Ground state of 15 particles with the logarithmic repulsion −ln r on an oblate spheroid

15 identical classical particles lie on the spheroid ρ² + (z/0.5)² = 1 (ρ is the distance from the z axis). Each of the 105 pairs adds v = −ln r, with r the straight-line distance. Enclose the lowest energy E₀ over all configurations.

Bounds are rounded outwards (lower ones down, upper ones up). Gaps come from the printed bounds.

The tangent in r² at r = 1.46 gives v ≥ 0.12156 − 0.23457r² (rounded outwards). All points lie in a ball of squared radius 1, so Σ_pairs r² ≤ 225, and E₀ ≥ −40.1. A regular 15-gon at ρ = 1 has the distances 0.416, 0.813, 1.176, 1.486, 1.732, 1.902, 1.989. Unrounded, they give v = 0.877495, 0.206442, −0.161754, −0.396283, −0.549306, −0.642965, −0.687654, so E₀ ≤ −20.3103.

The best of 600 numerical descents (point group D15h), with its particles grouped by place on the meridian, and with distances and energies from the unrounded positions:
particles | ρ | z | azimuths φ (°) | nearest r | Σv within
15 | 1 | 0 | 0 24 48 72 96 120 144 168 192 216 240 264 288 312 336 | 0.416 | −20.31038
The total, verified and rounded up, gives E₀ ≤ −20.3103.

Let K(x, x′) = Σ_m K_m(s, s′) cos m(φ − φ′), s being the place on the meridian. If each K_m is a positive semidefinite form in a few functions of s, then Σ_ij K, with i = j included, is a sum of squares. Subtracting it and sharing the one-body terms among the pairs gives E₀ ≥ 105 min [v − 2K(x, x′) + W(x) + W(x′)] with W = −K(x, x)/14. With functions adapted to the trial configuration above, a semidefinite program picks K at sampled positions, and the minimum is then bounded rigorously on small cells that cover all positions. Its dual, the relaxed optimum, is a pair distribution that no configuration need have. The table gives its (uncertified) particle count and mean z. Gaps are relative to 15a|v′(a)| = 15.0, with a = 0.416 the median nearest distance.
functions for m = 0, 1, … | relaxed optimum | lower bound | gap | seconds
3 1 1 1 | 15 at ≈0 | −25.88 | 37% | 5.9
4 3 1 1 1 1 | 15 at ≈0 | −22.29 | 13% | 6.3
7 4 3 3 2 1 1 1 | 15 at ≈0 | −21.001 | 4.6% | 6.2
9 7 6 5 4 3 2 2 1 1 1 | 15 at ≈0 | −20.4073 | 0.65% | 9.1
12 9 9 8 7 6 5 4 4 3 2 2 1 1 1 | 15 at ≈0 | −20.3149 | 0.031% | 12

A harmonic costs nothing on a thin ring where its own sum vanishes. On the trial's largest row, the unrounded angles give Σ_ij cos m(φ − φ′) = 0 for m = 1 to 14. Most of the best kernel's gap of 0.0046 is lost in passing from sampled positions to whole cells.

In all, −20.3149 ≤ E₀ ≤ −20.3103, a gap of 0.031% against the tangent's 132%.